The saturation field of a spin-½ Heisenberg strip with two sites, one triangle and two squares per cell

Each cell n ∈ ℤ has spins aₙ and bₙ of length ½ (ħ = 1), and

H = H₀ − h Sᶻ_total, with H₀ = Σₙ [aₙ·aₙ₊₁ + aₙ·bₙ₊₁ + bₙ·aₙ₊₂ + aₙ·aₙ₊₂].

Bracket h_sat, the least h at which the polarized state is a ground state.

Upper bounds are rounded up.

The polarized state has ⟨H₀⟩ = 1 per cell. A magnon (one spin lowered by a step) of momentum k costs an eigenvalue of h + T, where the Hermitian matrix T has

T_aa = −3 + cos k + cos 2k, T_bb = −1, T_ab = 0.5 (e^(ik) + e^(−2ik)).

With u = cos k, det(h + T) = h² + 2u²h + uh − 5h − 2u³ − 2u² + 0.5u + 3.5. This is h(h − 2) at k = 0 and (h − 3)(h − 1) at k = π. Over all k, the largest root in h occurs at k ≈ 0.602π. Below it a magnon lowers the energy, so h_sat ≥ h₁ ≈ 4.385356.

For each spin let ν = ½ − Sᶻ and β = S⁺. Then, summing the quadratic form over sites, H = const + β†(h + T)β + V, with

V = Σₙ [ν(aₙ)ν(aₙ₊₁) + ν(aₙ)ν(bₙ₊₁) + ν(bₙ)ν(aₙ₊₂) + ν(aₙ)ν(aₙ₊₂)].

Every part is nonnegative at h₁, so h_sat = h₁ exactly.

For comparison, H is the sum of the translates of

K = (1/2) (a₁·a₂ + a₂·a₃) + a₁·b₂ + b₁·a₃ + a₁·a₃ − h[(1/3) (aᶻ₁ + aᶻ₂ + aᶻ₃) + (1/2) (bᶻ₁ + bᶻ₂)],

whose polarized state lies below all its states with 1, 2, 3 and 4 magnons beyond h ≈ 5.578, 3.420, 2.270 and 1.170 respectively (no larger number needs more than the highest of these), so h_sat ≤ 5.578. Adding to K the best terms that cancel between translates gives 4.38536.

With coupling g on aₙ·aₙ₊₂, the cluster a₁…a₄ confirms each h₁ as h_sat to 0.00001:

g | h₁ | reached at
−1 | 3 | k = π
0.25 | 3.3360 | k ≈ 0.716π
0.5 | (17 + √145)/8 ≈ 3.6302 | cos k = −1/2
1.5 | 5.2645 | k ≈ 0.569π
2 | 6.1984 | k ≈ 0.550π
3 | 8.1309 | k ≈ 0.532π